A one-dimensional cluster A₃BC with contact forces

The real line holds three bosons A of mass 1, one particle B of mass 9 and one particle C of mass 1. H = Σpᵢ²/2mᵢ + Σgᵢⱼδ(xᵢ − xⱼ) over ten pairs (ħ = 1), where g(AA) = −1, g(AB) = −1, g(AC) = −3 and g(BC) = −3. Is A₃BC stable, and where is the bottom E of its spectrum?

Decimal bounds, including those on the margin of stability, are rounded outwards (lower ones down, upper ones up). Percentages come from the printed bounds.

A pair of reduced mass μ has the cusp exp(−κ|x|), with κ = −μg: κ(AA) = 1 × 1/2 = 1/2, κ(AB) = 1 × 9/10 = 9/10, κ(AC) = 3 × 1/2 = 3/2 and κ(BC) = 3 × 9/10 = 27/10. So A₂ is bound at −½ × 1/2 × 1 = −1/4, AB is bound at −½ × 9/10 × 1 = −9/20, AC is bound at −½ × 3/2 × 3 = −9/4 and BC is bound at −½ × 27/10 × 3 = −81/20.

Hall–Post: the internal kinetic energy is the sum of the pairs' relative ones with weights (mᵢ + mⱼ)/13, and each weight divides that pair's energy. That gives E ≥ −3 × (1/4)/(2/13) − 3 × (9/20)/(10/13) − 3 × (9/4)/(2/13) − (81/20)/(10/13) = −5577/100 = −55.7700.

Barta: E is at least the least Hψ/ψ of any positive ψ. The product ψ of the ten cusps cancels every δ, and decays in each gap at the rate a = Σκ of the pairs spanning it. With vᵢ = −∂ᵢ ln ψ/mᵢ, the ten orderings up to reflection have
ordering | a | v | Hψ/ψ = −Σ½mv² | probability, rounded to sum to 1
AAABC | 17/5, 29/5, 36/5, 36/5 | −17/5, −12/5, −7/5, 0, 36/5 | −889/25 | 0.0780
AAACB | 17/5, 29/5, 36/5, 27/5 | −17/5, −12/5, −7/5, 9/5, 3/5 | −322/25 | 0.1040
AABAC | 17/5, 29/5, 38/5, 36/5 | −17/5, −12/5, −1/5, 2/5, 36/5 | −871/25 | 0.0739
AABCA | 17/5, 29/5, 38/5, 17/5 | −17/5, −12/5, −1/5, 21/5, 17/5 | −586/25 | 0.1564
AACAB | 17/5, 29/5, 7, 27/5 | −17/5, −12/5, −6/5, 8/5, 3/5 | −307/25 | 0.1069
AACBA | 17/5, 29/5, 7, 17/5 | −17/5, −12/5, −6/5, 2/5, 17/5 | −397/25 | 0.1699
ABAAC | 17/5, 7, 38/5, 36/5 | −17/5, −2/5, −3/5, 2/5, 36/5 | −817/25 | 0.0612
ABACA | 17/5, 7, 38/5, 17/5 | −17/5, −2/5, −3/5, 21/5, 17/5 | −532/25 | 0.1296
ACAAB | 17/5, 38/5, 7, 27/5 | −17/5, −21/5, 3/5, 8/5, 3/5 | −442/25 | 0.0816
BAAAC | 27/5, 7, 38/5, 36/5 | −3/5, −8/5, −3/5, 2/5, 36/5 | −727/25 | 0.0385
The least value, in AAABC, proves E ≥ −889/25 = −35.5600. The probabilities go as 1/Πa, and averaging with their unrounded values gives E ≤ −21.6847.

The v need not be a gradient. Squaring ∂ᵢ + mᵢvᵢ proves E ≥ −max Σ½mv² whenever the separation speeds of two neighbours, before and after their exchange, add up to at least −2g: 2 for AA, 2 for AB, 6 for AC and 6 for BC. The optimum rounds to this, with v reversed and negated in mirror images.
ordering | v | Σ½mv²
AAABC | −3.31, −2.31, −1.31, 0.19, 5.27 | 23.05305
AAACB | −4.34, −3.34, −2.34, 0.17, 1.09 | 23.0943
AABAC | −2.99, −1.99, −0.12, 0.38, 5.74 | 23.0609
AABCA | −3.35, −2.35, −0.21, 3.47, 4.11 | 23.03745
AACAB | −4.51, −3.51, −1.83, 1.66, 0.91 | 23.1088
AACBA | −4.23, −3.23, −1.68, 0.64, 3.39 | 23.16335
ABAAC | −2.71, −0.42, −0.29, 0.71, 6.05 | 23.0612
ABACA | −3.01, −0.51, −0.65, 3.8, 4.46 | 23.07755
ACAAB | −4.73, −4.02, 0.3, 1.3, 0.8 | 23.03665
BAAAC | −0.7, −0.99, 0.01, 1.01, 6.3 | 23.05015
In AABCA, for instance, AA has 2 × 1 = 2, AB has 2.14 − 0.14 = 2 with ABACA, BC has 3.68 + 2.32 = 6 with AACBA and CA has 0.64 + 5.36 = 6 with AABAC. Hence E ≥ −23.16335.

For an upper bound, let the rate in a gap depend freely on the two groups that it separates: a = 3.7 for A–A₂BC, 6.9 for B–A₃C, 6.2 for C–A₃B, 6.3 for A₂–ABC, 7.7 for AB–A₂C, 7.5 for AC–A₂B and 7.8 for BC–A₃.
ordering | probability, rounded to sum to 1 | v | Σ½mv² | contacts Σga
AAABC | 0.0927 | −3.7, −2.6, −1.5, 8/45, 6.2 | 30.71 | −3.7 − 6.3 − 7.8 − 18.6 = −36.4
AAACB | 0.0833 | −3.7, −2.6, −1.5, 0.9, 23/30 | 14.40 | −3.7 − 6.3 − 23.4 − 20.7 = −54.1
AABAC | 0.0964 | −3.7, −2.6, −2/15, 1.3, 6.2 | 30.37 | −3.7 − 6.3 − 7.5 − 18.6 = −36.1
AABCA | 0.1615 | −3.7, −2.6, −2/15, 3.8, 3.7 | 24.37 | −3.7 − 6.3 − 22.5 − 11.1 = −43.6
AACAB | 0.0844 | −3.7, −2.6, −1.4, 0.8, 23/30 | 14.17 | −3.7 − 18.9 − 23.1 − 6.9 = −52.6
AACBA | 0.1574 | −3.7, −2.6, −1.4, 4/9, 3.7 | 18.94 | −3.7 − 18.9 − 23.1 − 3.7 = −49.4
ABAAC | 0.0789 | −3.7, −4/9, 0.2, 1.3, 6.2 | 27.82 | −3.7 − 7.7 − 7.5 − 18.6 = −37.5
ABACA | 0.1322 | −3.7, −4/9, 0.2, 3.8, 3.7 | 21.82 | −3.7 − 7.7 − 22.5 − 11.1 = −45
ACAAB | 0.0709 | −3.7, −3.8, −0.2, 0.8, 23/30 | 17.05 | −11.1 − 22.5 − 7.7 − 6.9 = −48.2
BAAAC | 0.0423 | −23/30, −0.8, 0.2, 1.3, 6.2 | 23.05 | −6.9 − 7.7 − 7.5 − 18.6 = −40.7
The unrounded entries give E ≤ −22.3128, and sums of 3, 8 and 24 such functions, with identical particles told apart and then symmetrized, give −22.4175, −22.5569 and −22.6166 (3.6 s).

Against E ≤ −22.6166, relative gaps are 147% for Hall–Post, 57% for Barta and 2.0% for the unrounded v, whose bound is −23.0761 (30 ms). Uncertified, the optimum's multipliers (and the trial state) give probability 0.175 (0.172) to AABCA, 0.146 (0.158) to AACBA and 0.131 (0.133) to ABACA, the trial state's three likeliest orderings, while ⟨δ⟩ is 1.76 (1.78) for AA, 2.36 (2.43) for AB, 2.48 (2.39) for AC and 3.82 (3.67) for BC.

The same bound on the fragments gives thresholds of at least −14.9285 for A + A₂BC, at least −10.9184 for B + A₃C, at least −8.9212 for A₂ + ABC, at least −6.2696 for AB + A₂C, −101/20 for BC + A₃, at least −3.7939 for AC + A₂B and at least −3.5313 for C + A₃B. So A₃BC is stable, by at least 7.6881, or about 34% of |E|.